Partition function of an Ising spin glass on a 3×4 torus

Spins σ = ±1 on sites a to l have H = −ΣJσσ′ over 24 bonds.
J = 1: ab, ad, ae, ai, bc, bj, cg, ck, dh, dl, ef, eh, ei, fg, fj, hl, ij, il, jk, kl
J = −1: bf, cd, gh, gk
Bound ln Z at kT = 2.

Bounds are rounded outwards (lower ones down, upper ones up), and the gaps between them come from the printed numbers.

As a trial state, keep only the tree ai, bj, cg, dl, ef, ei, gh, hl, ij, il, kl. Correlations multiply along it, with t = tanh(1/2) = 0.4621, so the other bonds' J⟨σσ⟩ are: ab via ij, t³; ad via il, t³; ae via i, t²; bc via jilhg, −t⁶; bf via jie, −t⁴; cd via ghl, t⁴; ck via ghl, −t⁴; dh via l, t²; eh via il, t³; fg via eilh, −t⁵; fj via ei, t³; gk via hl, t³; jk via il, t³. Gibbs–Bogoliubov adds (2t² + 6t³ − t⁴ − t⁵ − t⁶)/T to 12 ln 2 + 11 ln cosh(1/2), so ln Z ≥ 10.110. Retuning the tree's correlations gives 10.807, with ai moving most, to 0.92.

If a random tree contains each bond with probability ρ, then H is the mean of tree models with couplings J/ρ, and convexity bounds ln Z from above. With the three trees
ad, ae, ai, bc, cg, ck, ef, fj, hl, jk, kl
ab, ad, bf, bj, cd, dh, dl, eh, ei, gh, jk
ab, ae, cg, dh, dl, ei, fg, gk, ij, il, kl
equally likely, ln Z ≤ 12 ln 2 + 6 ln cosh(3/4) + 5 ln cosh(3/2) ≤ 14.145. Over all 367,500 spanning trees, ρ is the effective resistance: 46/105 on ae, ai, bf, bj, cg, ck, dh, dl, ei, fj, gk, hl; 67/140 on ab, ad, bc, cd, ef, eh, fg, gh, ij, il, jk, kl. That gives 13.874.

Any n sites can hold Σρ ≤ n − 1, and within that limit the best ρ evens out |J|/ρ. The densest part is the whole graph, with Σ|J| = 24 for eleven tree bonds. So ln Z ≤ 12 ln 2 + 11 ln cosh(12/11) ≤ 13.870, whatever the signs.

Splitting Z by the relative signs of some spins merges them into one, which feels the sum of their fields. Each line bounds one branch's ln Z with its own best ρ, after any constant ΣJσσ′/T among the merged spins.
a = c: field 2b + e + g + i + k; 11 ln 2 + 9 ln cosh(10/9) + ln cosh(1) ≤ 12.7461
a = −c: field 2d + e − g + i − k; 11 ln 2 + 9 ln cosh(10/9) + ln cosh(1) ≤ 12.7461
a = c = f: field b + 2e + 2g + i + j + k; 10 ln 2 + 7 ln cosh(8/7) + 2 ln cosh(1) ≤ 11.6250
a = c = −f: field 3b + i − j + k; 10 ln 2 + ln cosh(3/2) + 4 ln cosh(1) + 4 ln cosh(7/8) ≤ 10.8904
a = −c = f: field −b + 2d + 2e + i + j − k; 10 ln 2 + 7 ln cosh(8/7) + 2 ln cosh(1) ≤ 11.6250
a = −c = −f: field b + 2d − 2g + i − j − k; 10 ln 2 + 7 ln cosh(8/7) + 2 ln cosh(1) ≤ 11.6250
a = c = f = j: field 2b + 2e + 2g + 2i + 2k; 1/2 + 9 ln 2 + 6 ln cosh(5/4) + 2 ln cosh(1) ≤ 11.421
a = c = f = −j: field 2e + 2g; −1/2 + 9 ln 2 + 3 ln cosh(1) + 4 ln cosh(7/8) ≤ 8.408
a = c = −f = j: field 4b + 2i + 2k; −1/2 + 9 ln 2 + ln cosh(2) + 3 ln cosh(1) + 4 ln cosh(7/8) ≤ 9.733
a = c = −f = −j: field 2b; 1/2 + 9 ln 2 + ln cosh(1) + 6 ln cosh(3/4) ≤ 8.722
a = −c = f = j: field 2d + 2e + 2i; 1/2 + 9 ln 2 + 2 ln cosh(5/4) + 3 ln cosh(7/6) + 2 ln cosh(3/4) ≤ 10.225
a = −c = f = −j: field −2b + 2d + 2e − 2k; −1/2 + 9 ln 2 + 5 ln cosh(11/10) + 3 ln cosh(1) ≤ 9.600
a = −c = −f = j: field 2b + 2d − 2g + 2i; −1/2 + 9 ln 2 + 5 ln cosh(11/10) + 3 ln cosh(1) ≤ 9.600
a = −c = −f = −j: field 2d − 2g − 2k; 1/2 + 9 ln 2 + 2 ln cosh(5/4) + 3 ln cosh(7/6) + 2 ln cosh(3/4) ≤ 10.225
The table sums Z over these branches and those of further splits, giving each its own retuned tree for the lower bound. The spins are picked greedily for the upper bound, in an untimed search. Gaps are relative to ln Z − 12 ln 2, which by enumeration is 3.057.
spins merged | ln Z ≥ | ln Z ≤ | gap | time
ac | 10.936 | 13.440 | 82% | 0.1 s
acf | 11.073 | 12.872 | 59% | 0.2 s
acfj | 11.192 | 12.223 | 34% | 0.3 s
acfjk | 11.258 | 11.972 | 23% | 0.5 s
acfjkh | 11.329 | 11.551 | 7.3% | 0.7 s
acfjkhl | 11.356 | 11.431 | 2.5% | 1 s
acfjkhle | 11.374 | 11.375 | 0.033% | 0.2 s

Of four rings of 3 bonds, bfj and cgk are frustrated; of 15 rings of 4 bonds, abcd, abfe, bcgf, cdlk, efgh and fgkj are frustrated. Enumeration gives the levels −16 (×12), −12 (×60), −8 (×338), −4 (×968), … and ln Z = 11.375. Bethe's choice ρ = 1 gives 11.201, which the bounds already show to be too low. At other temperatures, without branching, ln Z is bounded as follows.
T | tree ≥ | exact | reweighted ≤
8 | 8.40 | 8.51 | 8.73
4 | 8.73 | 9.08 | 9.88
1 | 18.13 | 18.58 | 24.84
1/2 | 34.08 | 34.49 | 48.70